Which of P, Q, G, T1 and T2 are needed: 7 electrons in 7 orbitals of the pentadienyl radical with the three bonds at C5 each 32° out of plane

The pentadienyl radical (C₅H₇, SMILES C=C[CH]C=C, with its heavy atoms numbered from the left), with the three bonds at C5 each 32° out of plane. Bond lengths in Å: C1–C2, C4–C5 1.35; C3–C4 1.40; C5–H11 1.08. We keep 7 electrons in 7 localized ROHF/6-31G orbitals of the doublet, and freeze the other 30. Filled in the mean field: 1 = σ(C5–H11), 2 = π(C1–C2), 3 = π(C3–C4–C5). Half filled: 4 = p(C3) − sp(C5). Empty: 5 = π*(C1–C2), 6 = π*(C3–C4), 7 = σ*(C5–H11).

H = Σ h_pq E_pq + ½ Σ (pq|rs)(E_pq E_rs − δ_qr E_ps), where E_pq = a_p†a_q + b_p†b_q, and a and b annihilate up and down electrons. Our bounds are for this finite model, defined by these rounded integrals, with h_pq = h_qp, (pq|rs) = (qp|rs) = (rs|pq) and all others zero. Repulsion integrals under 15 were replaced by their mean field. All energies are in millihartree.
h11 = −2544, h22 = −1651, h33 = −2072, h44 = −1995, h55 = −1353, h66 = −1700, h77 = −1677, h12 = −5, h13 = 47, h14 = 30, h16 = 24, h17 = −128, h23 = −55, h24 = −112, h25 = 75, h26 = −26, h34 = 132, h35 = −32, h36 = 27, h45 = −73, h46 = 63, h47 = 49, h56 = 83, h57 = 1, h67 = −57
(11|11) = 675, (11|22) = 131, (11|33) = 283, (11|44) = 404, (11|55) = 132, (11|66) = 270, (11|77) = 627, (22|22) = 427, (22|33) = 209, (22|44) = 159, (22|55) = 444, (22|66) = 224, (22|77) = 130, (33|33) = 404, (33|44) = 299, (33|55) = 217, (33|66) = 422, (33|77) = 281, (44|44) = 475, (44|55) = 162, (44|66) = 297, (44|77) = 407, (55|55) = 484, (55|66) = 234, (55|77) = 132, (66|66) = 468, (66|77) = 270, (77|77) = 630
(14|14) = 30, (17|17) = 155, (24|24) = 15, (25|25) = 127, (26|26) = 16, (34|34) = 65, (36|36) = 110, (46|46) = 50, (47|47) = 29
(11|16) = −24, (11|24) = 36, (11|34) = −79, (11|35) = 15, (11|36) = −16, (11|45) = 30, (11|46) = −62, (11|47) = −38, (22|24) = −36, (22|25) = −15, (22|26) = −31, (22|34) = 43, (22|35) = −29, (22|36) = 33, (22|45) = −29, (22|46) = 41, (33|17) = 20, (33|24) = 26, (33|25) = −30, (33|26) = 38, (33|34) = 29, (33|35) = 39, (33|36) = −35, (33|45) = 27, (44|14) = −30, (44|17) = 87, (44|24) = 40, (44|34) = −88, (44|45) = 33, (44|46) = −72, (55|24) = −37, (55|25) = −22, (55|26) = −33, (55|34) = 46, (55|35) = −32, (55|36) = 34, (55|45) = −32, (55|46) = 44, (66|17) = 23, (66|24) = 26, (66|25) = −32, (66|26) = 44, (66|34) = 42, (66|35) = 43, (66|36) = −33, (66|45) = 28, (66|46) = 25, (66|56) = 16, (77|16) = −22, (77|24) = 36, (77|34) = −81, (77|36) = −17, (77|45) = 30, (77|46) = −64, (77|47) = −26
(14|17) = −31, (17|34) = −32, (17|46) = −28, (17|47) = 20, (23|25) = −23, (23|34) = 15, (23|36) = 21, (23|46) = 15, (24|25) = −19, (25|45) = −21, (25|56) = −26, (34|36) = 21, (34|46) = 52, (36|46) = 35, (36|56) = 25, (46|56) = 15

We want the energy E of the lowest doublet to within 3. In which order should the standard conditions be added, and which make others redundant? The variational 2-RDM (two-electron reduced density matrix) lower bound, or bootstrap, is a semidefinite program. Its unknowns are the one- and two-body moments (expectation values), and it minimizes ⟨H⟩ under conditions that the true state meets. The moments that it finds, the minimizer, need not be those of any state. They can be taken real, and averaged over spin rotations. For an open shell, averaging over rotations makes the program smaller but the bound weaker. They obey the sum rules ⟨N⟩ = 7, ⟨E_pq N⟩ = 7⟨E_pq⟩ and ⟨S²⟩ = ¾. The usual conditions are ⟨O†O⟩ ≥ 0 for every O that removes two electrons (the P condition), adds two (Q) or moves one (G), and each splits into a singlet and a triplet block by the spin of O. We start with Q alone. We leave aside doublet T2, which is by far the largest block. At each step we try several further conditions, and keep the cheapest that meets the target, or else the cheapest that gains at least two thirds as much as the best.

For orbital 1, say, α1 = a1†a1, β1 = b1†b1, α1′ = 1 − α1, n1 = E11, m1 = 2 − n1, S1 is its spin, and z1, s1 and d1 project on zero, single and double occupation. A configuration lists the number of electrons in each orbital. The upper bound comes from a truncated configuration-interaction (CI) trial state, here multireference CISD (up to two electrons moved from 2221000, 2211010 or 2021200), at −8994.078. Its main configurations, with their weights rounded down, are 2221000 86.3%, 2211010 4.6%, 2021200 3.0%, 2201020 2.1%, 2220010 0.80%, 0221002 0.69%. We build several such states with the help of full CI, which is affordable here, and pick one with a small error. Full CI also guides the search, by showing how much is left to gain. Numbers are computed in floating point unless they are called proved. Proved bounds are rounded outwards. Unproved energies and gains can be off by 1 in their last digit, as we round them so that they add up. Working uses the printed numbers, an expectation value given without working uses the unrounded moments, and a 0 may be a small number rounded.

Step 1. Q alone gives −12515.386, which leaves a gap of 3521.308. We show a few of the moments, rounded, in units of 10⁻³. We mostly pick ones that differ a lot from the trial state's, or that a test below depends on.
moment | meaning | trial state | minimizer
d5 | π*(C1–C2) doubly occupied | 35 | −2167
d7 | σ*(C5–H11) doubly occupied | 8 | −2406
n7 | electrons in σ*(C5–H11) | 18 | −1407
n5n7 | electrons in π*(C1–C2) times electrons in σ*(C5–H11) | 1 | 9332
S5·S7 | spin correlation of π*(C1–C2) and σ*(C5–H11) | 0 | −2008
E65 | an electron from π*(C1–C2) to π*(C3–C4) | −26 | −736
E71 | an electron from σ(C5–H11) to σ*(C5–H11) | 1 | −521
Against the trial state, the minimizer changes the terms of H that move no electrons by −3218.16. Among the others, it saves most on moving an electron from π*(C1–C2) to π*(C3–C4) (−141.11), then an electron from σ(C5–H11) to σ*(C5–H11) (−130.04), then an electron from π(C1–C2) to π*(C1–C2) (−111.71).

To find the numbered tests, we scan thousands of simple inequalities at the minimizer, and pick a few that it breaks, favouring short ones with a large estimated gain.

(1) This tests a diagonal element of G on σ*(C5–H11), with u = α7.
⟨u†u⟩ = ⟨α7⟩ = −703, which is impossible. The trial state gives 9.

(2) This tests a diagonal element of P on σ*(C5–H11), with u = a7b7.
⟨u†u⟩ = ⟨α7β7⟩ = −2406, which is impossible. The trial state gives 7.7.

Erdahl's T1 condition is ⟨O†O + OO†⟩ ≥ 0 for any sum O of products of three annihilators. The three-body terms cancel. T2 is like T1, but for products of a creator followed by two annihilators. Doublet or quartet limits O to that spin.
A condition's cost is its number of Lagrange multipliers: one for an equation or inequality, and r(r + 1)/2 for each spin block with r rows, which makes 3724 for P, Q and G. Its least eigenvalue is that of its matrix at the current minimizer, in the moments' units, with a row for each distinct product of operators. Its gain is the rise in the bound when we add it and solve again.
condition | cost | least eigenvalue | gain
singlet P | 406 | −2498 | 2517.067
triplet P | 231 | −770 | 2177.195
singlet G | 1225 | −8743 | 3425.253
triplet G | 1225 | −4249 | 2557.050
doublet T1 | 6328 | −2499 | 3271.913
quartet T1 | 630 | −770 | 1863.743
quartet T2 | 10878 | −4250 | 3105.091
We keep singlet P, and the gap falls to 1004.241.

Step 2.
moment | meaning | trial state | minimizer
m2 | holes in π(C1–C2) | 76 | 914
n5 | electrons in π*(C1–C2) | 77 | 919
n7 | electrons in σ*(C5–H11) | 18 | −412
m2n5 | holes in π(C1–C2) times electrons in π*(C1–C2) | 143 | 1810
E64 | an electron from orbital 4 to π*(C3–C4) | 122 | 175

(3) The spin of σ*(C5–H11) can't pair fully with π(C3–C4–C5) and orbital 4 at once. They have spin j ≤ 1, and its product with a spin ½ is at least −(j + 1)/2. So S7·(S3 + S4) ≥ −s7.
⟨s7 + S3·S7 + S4·S7⟩ = −489 + (−241) + (−350) = −1080, which is impossible. The trial state gives 2.5.

(4) This tests a diagonal element of T1 on π(C1–C2) and π*(C1–C2), with u = a2a5b5, writing (u,v) for ⟨u†v + vu†⟩.
(u,u) = ⟨α2α5β5 + α2′α5′β5′⟩ = ⟨α2′ − α2′α5 − α2′β5 + α5β5⟩ = 457 − 455 − 450 + 5 = −443, which is impossible. The trial state gives 1.9.

condition | cost | least eigenvalue | gain
triplet P | 231 | −812 | 384.586
singlet G | 1225 | −2013 | 965.753
triplet G | 1225 | −764 | 329.526
doublet T1 | 6328 | −859 | 984.453
quartet T1 | 630 | −979 | 805.619
quartet T2 | 10878 | −1160 | 901.028
We keep quartet T1, and the gap falls to 198.622.

Step 3.
moment | meaning | trial state | minimizer
m2 | holes in π(C1–C2) | 76 | 901
n5 | electrons in π*(C1–C2) | 77 | 895
m2n5 | holes in π(C1–C2) times electrons in π*(C1–C2) | 143 | 1627
E71 | an electron from σ(C5–H11) to σ*(C5–H11) | 1 | −7
E52m2 | an electron from π(C1–C2) to π*(C1–C2), times holes in π(C1–C2) | 0 | −33

(5) This tests the amplitude for moving an electron from π(C1–C2) to π*(C1–C2) with the T1 operators u = a2b2a5 and v = a2a5b5.
(u,u) = ⟨α2β2α5 + α2′β2′α5′⟩ = ⟨α5 + α2′β2′ − α2′α5 − β2′α5⟩ = 448 + 22 − 405 − 408 = −343, which is already impossible
(v,v) = ⟨α2α5β5 + α2′α5′β5′⟩ = ⟨α2′ − α2′α5 − α2′β5 + α5β5⟩ = 451 − 405 − 408 + 17 = −345, which is already impossible
(u,v) = ⟨b5†b2α2′ − b5†b2α5⟩ = −16 − 12 = −28
For O = u + v, (O,O) = −343 + (−345) + 2(−28) = −744, which is impossible. The trial state gives 6.6.

(6) This tests the amplitude for moving an electron from σ(C5–H11) to σ*(C5–H11) with the T2 operators u = b7†a2a5 and v = b1†a2a5.
(u,u) = ⟨α2α5β7′ + α2′α5′β7⟩ = ⟨α5 − α2′α5 + α2′β7 − α5β7⟩ = 448 − 405 + (−117) − 160 = −234, which is already impossible
(v,v) = ⟨β1′α2α5 + β1α2′α5′⟩ = ⟨α2′ − β1′α2′ + β1′α5 − α2′α5⟩ = 451 − 66 + (−32) − 405 = −52, which is already impossible
(u,v) = ⟨b7†b1α2′ − b7†b1α5⟩ = −75 − 163 = −238
For O = 2u + v, (O,O) = 4(−234) + (−52) + 4(−238) = −1940, which is impossible. The trial state gives 14.1.

condition | cost | least eigenvalue | gain
triplet P | 231 | −69 | 11.346
singlet G | 1225 | −863 | 183.980
triplet G | 1225 | −363 | 55.418
doublet T1 | 6328 | −465 | 184.954
quartet T2 | 10878 | −690 | 151.546
The last addition has cut the gain of triplet P from 384.586 to 11.346. We keep singlet G, and the gap falls to 14.642.

Step 4.
moment | meaning | trial state | minimizer
d7 | σ*(C5–H11) doubly occupied | 8 | 14
z1 | σ(C5–H11) empty | 8 | 15
m2n6 | holes in π(C1–C2) times electrons in π*(C3–C4) | 11 | 85
S4·S5 | spin correlation of orbital 4 and π*(C1–C2) | −1 | −29
E63² | a pair from π(C3–C4–C5) to π*(C3–C4) | −281 | −370
Against the trial state, the minimizer changes the terms of H that move no electrons by +27.38. Among the others, it saves most on moving a pair from π(C3–C4–C5) to π*(C3–C4) (−9.80), then a pair from σ(C5–H11) to σ*(C5–H11) (−9.61), then an electron from π*(C1–C2) to π*(C3–C4) (−4.08).

(7) This tests the spins and occupations of σ(C5–H11), orbital 4 and σ*(C5–H11) with the T2 operators u = b1†a1b4 and v = b7†b4a7.
(u,u) = ⟨α1β1′β4 + α1′β1β4′⟩ = ⟨α1′ − α1′β1′ − α1′β4 + β1′β4⟩ = 15 − 15 − 10 + 6 = −4, which is already impossible
(v,v) = ⟨β4α7β7′ + β4′α7′β7⟩ = ⟨β7 + β4α7 − β4β7 − α7β7⟩ = 9 + 4 − 5 − 14 = −6, which is already impossible
(u,v) = ⟨a1†b7†b1a7⟩ = 3
For O = u − v, (O,O) = −4 + (−6) − 2(3) = −16, which is impossible. The trial state gives 1.3.

(8) This tests the spins and occupations of σ(C5–H11) and σ*(C5–H11) with the G operators u = b7†a7 and v = b1†a1.
⟨u†u⟩ = ⟨α7β7′⟩ = ⟨α7 − α7β7⟩ = 9 − 14 = −5, which is already impossible
⟨v†v⟩ = ⟨α1β1′⟩ = ⟨β1′ − α1′β1′⟩ = 15 − 15 = 0
⟨u†v⟩ = ⟨−a1†b7†b1a7⟩ = −3
For O = 2u + v, ⟨O†O⟩ = 4(−5) + 0 + 4(−3) = −32, which is impossible. The trial state gives 3.5.

condition | cost | least eigenvalue | gain
triplet P | 231 | −5.6 | 2.806
triplet G | 1225 | −18 | 6.513
doublet T1 | 6328 | −27 | 10.277
quartet T2 | 10878 | −31 | 8.112
We keep doublet T1, and the gap falls to 4.365.

Step 5. The unit is now 10⁻⁴.
moment | meaning | trial state | minimizer
m2m3 | holes in π(C1–C2) times holes in π(C3–C4–C5) | 78 | 209
m2n6 | holes in π(C1–C2) times electrons in π*(C3–C4) | 112 | 268
m3n5 | holes in π(C3–C4–C5) times electrons in π*(C1–C2) | 117 | 293
E63² | a pair from π(C3–C4–C5) to π*(C3–C4) | −2808 | −3071
E71² | a pair from σ(C5–H11) to σ*(C5–H11) | −1680 | −1834

condition | cost | least eigenvalue | gain
triplet P | 231 | −3.7 | 0.014
triplet G | 1225 | −61 | 1.085
quartet T2 | 10878 | −54 | 1.005
We keep triplet G, and the gap falls to 3.280.

We stop here, at our limit of five steps.

The bound falls short of the target.

T2′ extends T2 by letting each of its two squares add its own single annihilators, on any of the same orbitals, to O.
We are left with singlet Q, triplet Q, singlet P, quartet T1, singlet G, doublet T1 and triplet G, which cost 10451 and leave 3.280. For comparison, P, Q and G leave 10.425, and all nine blocks leave 3.178. Adding all of T2′ to those, at a cost of 74781, would leave 1.542.

For the member of the multiplet with Sz = S, which S₊ annihilates, instead of the average over rotations, P, Q and G alone would cost 10675 and leave an energy gap of 4.697.

For the conditions that we kept, the Lagrange multipliers write H as a constant plus terms with nonnegative expectation values (a sum-of-squares certificate, too long to print). Rounding them and the trial state, checking in exact arithmetic and rounding the result outwards proves −8997.359 ≤ E ≤ −8994.078.
Evaluating the certificate in the trial state shows where the remaining gap is, rounded so as to add up: 0.181 in singlet Q, 0.311 in singlet P, 0.171 in quartet T1, 0.695 in singlet G, 1.044 in doublet T1 and 0.878 in triplet G. The other condition has under 0.001. Full CI gives −8995.137, so 1.059 of the gap is the trial state's own error.